Classical Heisenberg spins on the strained honeycomb lattice, with J₁, J₂, J₃, J₄′ and J₅

The infinite strained honeycomb lattice has sites (0,0), (0,2), repeated with periods (1,3) and (−1,3), with metric R² = 4x² + y². Each site has a classical unit vector S in three dimensions, and H = Σ J Sᵢ·Sⱼ, counting each pair once, with couplings labelled by symmetry class.

class | R² | example | pairs per site
1 | 4 | (0,0) to (0,2) | 1/2
2 | 5 | (1,−1) to (0,0) | 1
3 | 13 | (0,0) to (1,3) | 2
4′ | 16 | (0,−4) to (0,0) | 1/2
5 | 20 | (0,0) to (2,2) | 1

Bound the ground-state energy per site, E₀, for (J₁, J₂, J₃, J₄′, J₅) = (−20, 5, 6, −5, 6), (−4, 2, 2, 1, 1), (6, 1, −1, −1, −2) and (12, 2, −3, 2, −1).

Decimal bounds are rounded outwards (lower ones down, upper ones up). The field that saturates the spins is rounded up, and gaps come from the printed bounds.

The Luttinger–Tisza method relaxes |S| = 1 on every site to ⟨|S|²⟩ = 1 on average. The energy is then a quadratic form in Fourier modes, so E₀ ≥ min λ(k), where λ is the lowest eigenvalue of Λ = ½ Σ J e^(ik·r), summed over the separations r from one sublattice to another. Here k·r = ux + vy, and the sublattices are those of (0,0) and (0,2). The nonzero upper entries are
Λ₁₁ = Λ₂₂ = 2J₃ cos u cos 3v
Λ₁₂ = (1/2)J₁ e^(2iv) + (1/2)J₂(e^(i(u−v)) + e^(i(−u−v))) + (1/2)J₄′ e^(−4iv) + (1/2)J₅(e^(i(2u+2v)) + e^(i(−2u+2v)))

Symmetric points of the zone, with some exact eigenvalues, are:
k₁ = (0°, 0°): (4J₃ − J₁ − 2J₂ − J₄′ − 2J₅)/2, (J₁ + 2J₂ + 4J₃ + J₄′ + 2J₅)/2
k₂ = (0°, 60°): (2J₂ − J₁ − 4J₃ − J₄′ − 2J₅)/2, (J₁ − 2J₂ − 4J₃ + J₄′ + 2J₅)/2
k₃ = (90°, 30°): (J₁ − J₄′ − 2J₅)/2, (J₄′ + 2J₅ − J₁)/2

For (−20, 5, 6, −5, 6), in terms of each class's mean C = ⟨Sᵢ·Sⱼ⟩, the energy per site is E = −10C₁ + 5C₂ + 12C₃ − (5/2)C₄′ + 6C₅ ≥ −71/2. A squared sum of the spins a, b, c, … of a cluster is never negative, and averaging it over the cluster's symmetry images constrains these means. Brackets give the classes of its pairs. Elaborate squares can do better than simple ones, but are listed only where they match the best bound from λ.
On the triangle a (1,−1), b (0,0), c (2,2) [ab in class 2; ac in 3; bc in 5], L₁ = ⟨|a + b + c|²⟩ = 3 + 2C₂ + 2C₃ + 2C₅ ≥ 0.
On the sites of L₁, ⟨|2a + b + c|²⟩ = 6 + 4C₂ + 4C₃ + 2C₅, so L₂ = 3 + 2C₂ + 2C₃ + C₅ ≥ 0.
On the 4-site cluster a (1,−1), b (0,0), c (0,2), d (1,3) [bc in 1; ab, cd in 2; ac, bd in 3; ad in 4′], ⟨|b + d − a − c|²⟩ = 4 − 2C₁ − 4C₂ + 4C₃ − 2C₄′, so L₃ = 2 − C₁ − 2C₂ + 2C₃ − C₄′ ≥ 0. So E + 101/4 = (7/4)L₁ + (5/2)L₂ + (7/4)L₃ + (33/4)(1 − C₁) + (3/4)(1 − C₄′) ≥ 0.
In floating point, λ = 21/2, −47/2, −27/2 at the symmetric points. The least found is −24.5208, at k = (44.9°, 60°). A grid of N steps along each reciprocal period misses at most B(2π/N)²/8, where B sums bounds on Λ's second derivatives in those phases. With B = 293/9, the grids N = 8, 64, 8192 (refined only where needed, in interval arithmetic) each have the least λ = −24.5208, and so prove E₀ ≥ −27.1, −24.561, −24.5209, in 0.2 s.
Coplanar spins at azimuth k·r + φ on the site at r (one φ for each sublattice), with k = (135.1°, 0°), φ = (0°, 0°), all at polar angle 90° (as whenever none is given), have C = (1, −0.70834, −0.70834, 1, 0.00349) and E ≤ −24.5208. So −24.5209 ≤ E₀ ≤ −24.5208. Relative to the size of the upper bound, the gaps were 45% (bonds), 3.0% (squares) and 0.00041% (Luttinger–Tisza, all from the grid and rounding). The lower bound used only ⟨|S|²⟩ = 1, so it holds for every mode. The uniform mode has eigenvalue 21/2, so at magnetization M, E ≥ −24.5209 + 35.0209M², and a field h ≥ 70.05, which adds −hM, saturates the spins.

For (−4, 2, 2, 1, 1), E = −2C₁ + 2C₂ + 4C₃ + (1/2)C₄′ + C₅ ≥ −19/2.
On the parallelogram a (1,−1), b (0,0), c (2,2), d (1,3) [ab, cd in 2; ac, bd in 3; ad in 4′; bc in 5], ⟨|a + b + c + d|²⟩ = 4 + 4C₂ + 4C₃ + 2C₄′ + 2C₅, so L₄ = 2 + 2C₂ + 2C₃ + C₄′ + C₅ ≥ 0. So E + 13/2 = L₄ + 2(1 − C₁) + 2(1 + C₃) + (1/2)(1 − C₄′) ≥ 0.
Here λ = 5/2, −13/2, −7/2 at the symmetric points. The least found is −13/2, at k₂.
Collinear spins with k = (0°, 60°), φ = (0°, −120°) have C = (1, −1, −1, 1, 1) and E = −13/2. So E₀ = −13/2. The gaps were 46% (bonds) and 0 (squares).

For (6, 1, −1, −1, −2), E = 3C₁ + C₂ − 2C₃ − (1/2)C₄′ − 2C₅ ≥ −17/2.
On the sites of L₄, ⟨|a + 2b − 2c − d|²⟩ = 10 + 8C₂ − 8C₃ − 2C₄′ − 8C₅, so L₅ = 5 + 4C₂ − 4C₃ − C₄′ − 4C₅ ≥ 0.
On the rectangle a (0,0), b (2,0), c (0,2), d (2,2) [ac, bd in 1; ab, cd in a further class 4, with R² = 16; ad, bc in 5], ⟨|b + d − a − c|²⟩ = 4 + 4C₁ − 4C₅ − 4C₄, so 1 + C₁ − C₅ − C₄ ≥ 0. On a (0,0), b (2,0), c (0,2), d (0,6), e (2,6) [ac in 1; ab, de in 4; cd in 4′; bc in 5; ce in a further class 7, with R² = 32; ad, be in a further class 8, with R² = 36; ae, bd in a further class 11, with R² = 52], ⟨|a − b + 2c − d − e|²⟩ = 8 + 4C₁ − 4C₄′ − 4C₅ − 4C₇, so 2 + C₁ − C₄′ − C₅ − C₇ ≥ 0. On a (−1,−1), b (1,−1), c (0,0), d (0,2), e (−1,3), f (1,3) [cd in 1; ac, bc, de, df in 2; ad, bd, ce, cf in 3; ab, ef in 4; ae, bf in 4′; af, be in 7], ⟨|3c + 3d − a − b − e − f|²⟩ = 22 + 18C₁ − 24C₂ − 24C₃ + 4C₄′ + 4C₄ + 4C₇, so 11 + 9C₁ − 12C₂ − 12C₃ + 2C₄′ + 2C₄ + 2C₇ ≥ 0. Adding these three with weights 2, 2 and 1 cancels C₄ and C₇ and leaves L₆ = 17 + 13C₁ − 12C₂ − 12C₃ − 4C₅ ≥ 0. So E + 11/2 = (3/8)L₅ + (1/24)L₆ + (59/24)(1 + C₁) + (1/8)(1 − C₄′) + (1/3)(1 − C₅) ≥ 0.
Here λ = −7/2, 3/2, −11/2 at the symmetric points. The least found is −11/2, at k₃.
Collinear spins with k = (90°, 30°), φ = (0°, 120°) have C = (−1, 0, 0, 1, 1) and E = −11/2. So E₀ = −11/2. The gaps were 55% (bonds) and 0 (squares).

For (12, 2, −3, 2, −1), E = 6C₁ + 2C₂ − 6C₃ + C₄′ − C₅ ≥ −16.
On the sites of L₁, ⟨|2a + b − c|²⟩ = 6 + 4C₂ − 4C₃ − 2C₅, so L₇ = 3 + 2C₂ − 2C₃ − C₅ ≥ 0. So E + 14 = L₇ + 6(1 + C₁) + 4(1 − C₃) + (1 + C₄′) ≥ 0.
Here λ = −14, 2, −6 at the symmetric points. The least found is −14, at k₁.
Collinear spins with k = (0°, 0°), φ = (0°, 180°) have C = (−1, −1, 1, −1, −1) and E = −14. So E₀ = −14. The gaps were 14% (bonds) and 0 (squares).